Quantum Max Cut on a graph with 7 vertices and 14 edges

On 7 qubits, hᵢⱼ = (1 − SWAPᵢⱼ)/2 projects on a singlet. Bound the top eigenvalue λ of Σ hᵢⱼ over the 14 edges 1–2, 1–3, 1–7, 2–3, 2–4, 2–6, 3–4, 3–5, 4–5, 4–6, 4–7, 5–6, 5–7, 6–7.

Bounds are rounded outwards (lower ones down, upper ones up). Percentages come from the printed bounds, and the share of λ that the matching achieves is rounded down.

Any state's score bounds λ from below. A maximum cut, {1,4,5,6} | {2,3,7}, misses 2–3, 4–5, 4–6, 5–6, and scores 10/2 as a product state. Singlets on the matching 2–6, 3–5, 4–7 leave 1/4 on the other edges, and score 3 + 11/4 = 5.75.

From above, a star of d edges has Σh ≤ (d+1)/2, so the positive parts of 2⟨h⟩ − 1 form a fractional matching. Its dual, yᵢ + yⱼ ≥ 1 with y = 1/2 on every vertex, gives λ ≤ (14 + 3.5)/2 = 8.75.

Squares of Hermitian operators are nonnegative, and expand by h² = h and {hᵢⱼ, hᵢₖ} = (hᵢⱼ + hᵢₖ − hⱼₖ)/2. Images are under (2 3)(5 6).
  (2 − (h₁₂ + h₁₃ + h₁₇))² = 4 − 2(h₁₂ + h₁₃ + h₁₇) − 0.5(h₂₃ + h₂₇ + h₃₇), weight 74
  (3 − (h₁₂ + h₂₃ + h₂₆) − 2h₂₄)² = 9 − 3(h₁₂ + h₂₃ + h₂₆) − 5h₂₄ − 0.5(h₁₃ + h₁₆ + h₃₆) − (h₁₄ + h₃₄ + h₄₆), weight 4, 2 images
  (8 − 3(h₁₂ + h₂₃) − 4(h₂₄ + h₂₆))² = 64 − 22.5(h₁₂ + h₂₃) − 28(h₂₄ + h₂₆) − 4.5h₁₃ − 6(h₁₄ + h₁₆ + h₃₄ + h₃₆) − 8h₄₆, weight 5, 2 images
  (7 − 3(h₂₄ + h₃₄ + h₄₅ + h₄₆ + h₄₇))² = 49 − 15(h₂₄ + h₃₄ + h₄₅ + h₄₆ + h₄₇) − 4.5(h₂₃ + h₂₅ + h₂₆ + h₂₇ + h₃₅ + h₃₆ + h₃₇ + h₅₆ + h₅₇ + h₆₇), weight 4
  (2 − (h₂₆ + h₄₆ + h₅₆ + h₆₇))² = 4 − 1.5(h₂₆ + h₄₆ + h₅₆ + h₆₇) − 0.5(h₂₄ + h₂₅ + h₂₇ + h₄₅ + h₄₇ + h₅₇), weight 85, 2 images
  (6 − 3(h₁₇ + h₄₇) − 2(h₅₇ + h₆₇))² = 36 − 16.5(h₁₇ + h₄₇) − 12(h₅₇ + h₆₇) − 4.5h₁₄ − 3(h₁₅ + h₁₆ + h₄₅ + h₄₆) − 2h₅₆, weight 9
The weighted sum is ≥ 0, with constant 74×4 + 2×4×9 + 2×5×64 + 4×49 + 2×85×4 + 9×36 = 2208. Dropping non-edges, each coefficient of −h should reach 297:
  1–2, 1–3: 74×2 + 4×3 + 4×0.5 + 5×22.5 + 5×4.5 = 297
  1–7: 74×2 + 9×16.5 = 296.5, short by 0.5
  2–3: 74×0.5 + 2×4×3 + 2×5×22.5 + 4×4.5 = 304
  2–4, 3–4: 4×5 + 4×1 + 5×28 + 5×6 + 4×15 + 85×0.5 = 296.5, short by 0.5 each
  2–6, 3–5: 4×3 + 5×28 + 4×4.5 + 85×1.5 = 297.5
  4–5, 4–6: 4×1 + 5×8 + 4×15 + 85×0.5 + 85×1.5 + 9×3 = 301
  4–7: 4×15 + 2×85×0.5 + 9×16.5 = 293.5, short by 3.5
  5–6: 4×4.5 + 2×85×1.5 + 9×2 = 291, short by 6
  5–7, 6–7: 4×4.5 + 85×0.5 + 85×1.5 + 9×12 = 296, short by 1 each
Since h ≤ 1, λ ≤ (2208 + 13)/297 < 7.4782.

Diagonalization certifies 6.79595 ≤ λ ≤ 6.79596. Measured from the lower end, the stars are 29% off and these squares 10%. At level k of a hierarchy, a semidefinite program finds the best sum of squares of degree-k polynomials in Paulis or swaps:
  Pauli level 1 (13 moments): λ ≤ 9.0726, 34% off
  swap level 1 (70 moments): λ ≤ 7.0511, 3.8% off
  Pauli level 2 (70 moments): λ ≤ 6.9963, 2.9% off
  swap level 2 (127 moments, 0.5 s): λ ≤ 6.79596, <0.001% off

Uncertified ⟨h⟩ at swap level 1 (in brackets, the top eigenstate), for one edge of each symmetry class: 0.53 (0.46) on 1–2, 0.74 (0.68) on 1–7, 0.33 (0.43) on 2–3, 0.52 (0.45) on 2–4, 0.67 (0.81) on 2–6, 0.24 (0.11) on 4–5, 0.68 (0.68) on 4–7, 0.69 (0.43) on 5–6, 0.34 (0.46) on 5–7. The relaxation puts 7.804 on the 21 pairs within {1…7}, where a total spin ≥ 1/2 allows (7 − 1)(7 + 3)/8 = 7.5. That constraint alone gives 6.8299, closing 87% of the gap.

Total spin 7/2 scores 0. For each lower total spin S, the top eigenvalue, and its bound from swap level 1 with ⟨hS²⟩ = S(S+1)⟨h⟩ imposed:
  S = 5/2, irrep [6,1], dimension 7 − 1 = 6: x/2 ≈ 3.207, where x² − 10x + 23 = 0; bound 3.208
  S = 3/2, irrep [5,2], dimension 21 − 7 = 14: 5.362; bound 5.435
  S = 1/2, irrep [4,3], dimension 35 − 21 = 14: 6.796; bound 6.826
Only S = 1/2 has a bound reaching λ.

By the printed squares alone, the matching achieves 5.75/7.4782 ≥ 76.8% of λ.